A Delsarte–Yudin test of an eigenspace embedding of the U3(3) graph as a ground state of 1/r⁴ on S²⁰

N = 36 classical particles lie on the unit sphere in ℝ²¹, and r is the chord between two. The energy E sums 1/r⁴ over all 630 pairs, and E₀ is its minimum. The candidate is the vertices of the U3(3) graph, which is distance-regular with intersection array {14, 9; 1, 6}, projected on the eigenspace 2 of its adjacency matrix and normalized.

Bounds are rounded outwards (lower ones down, upper ones up). Unlike other decimals, differences from a bound (also as percentages) use its printed value.

A vertex has 14, 21 others at graph distances 1, 2. The eigenvalue equation for the inner products t_i at distance i reads 14t₁ = 2, 1 + 4t₁ + 9t₂ = 2t₁, so they are 1/7, −1/7. Their squares sum to 12/7 over all vertices, which confirms the dimension 36/(12/7) = 21.

With t = x·y = 1 − r²/2, a pair has f(t) = 1/(2 − 2t)². The zonal polynomials of S²⁰ are P₁ = t, P₂ = (21t² − 1)/20, P₃ = (23t³ − 3t)/20, … Decimals are calculated from unrounded values, and then rounded.
t | partners n | f | P₂ | P₃
−1/7 | 21 | 49/256 | −1/35 | 31/1715
1/7 | 14 | 49/144 | −1/35 | −31/1715
So E/N = ½ Σ n f = 20237/4608. The candidate's structure factors S_k = 1 + Σ n P_k are S₁ = 0, S₂ = 0, S₃ = 276/245, so it's a 2-design. Any configuration's S_k are sums of squares, and for h = Σ c_k P_k,
2E/N = 36c₀ − h(1) + Σ n (f − h) + Σ_(k≥1) c_k S_k.
A bound needs h ≤ f and c₁, c₂, … ≥ 0.

Interpolating f at its own −1/7, −1/7, 1/7, 1/7 gives Newton coefficients 49/256, 343/1024, 12005/18432, 117649/110592, and h = 23863/82944 + (405769/635904) P₁ + (63455/82944) P₂ + (588245/635904) P₃. It proves E₀/N ≥ 3.870, and misses the candidate by (c₃S₃)/2 ≈ 0.52.

In an ideal 2-design, the 35 partners would have Σt = −1, Σt² = 5/7. Radau quadrature puts them at −1 and the root of 119t + 1, that is at −1, −0.0084, with weights 0.71, 34.29. Let h touch f nearby. The divided differences of f at −1, 0, 0 are
order 0: 1/16, 1/4, 1/4
order 1: 3/16, 1/2
order 2: 5/16
Newton's products expand as
t + 1 = 1 + P₁
(t + 1)t = 1/21 + P₁ + (20/21) P₂
So h = 89/336 + (1/2) P₁ + (25/84) P₂. The slack f − h = (1/16)(t + 1)t²(7 − 5t)/(1 − t)² is nonnegative on [−1, 1). Hence E₀/N ≥ (36c₀ − h(1))/2 = (36 × 89/336 − 17/16)/2, and
4.236 ≤ E₀/N ≤ 4.392.

These bounds differ by 0.156, which is 19% of the 0.804 saved over random positions. Of the slack, 43.7% comes from t = −1/7 and 56.3% from t = 1/7. The candidate is not a ground state: numerical descent reaches a verified E/N ≤ 4.257, which is below the candidate's E/N by 0.135, or 87% of the gap. So 4.236 ≤ E₀/N ≤ 4.257.

Lower degrees give 4.13 (degree 1, contacts at −0.029).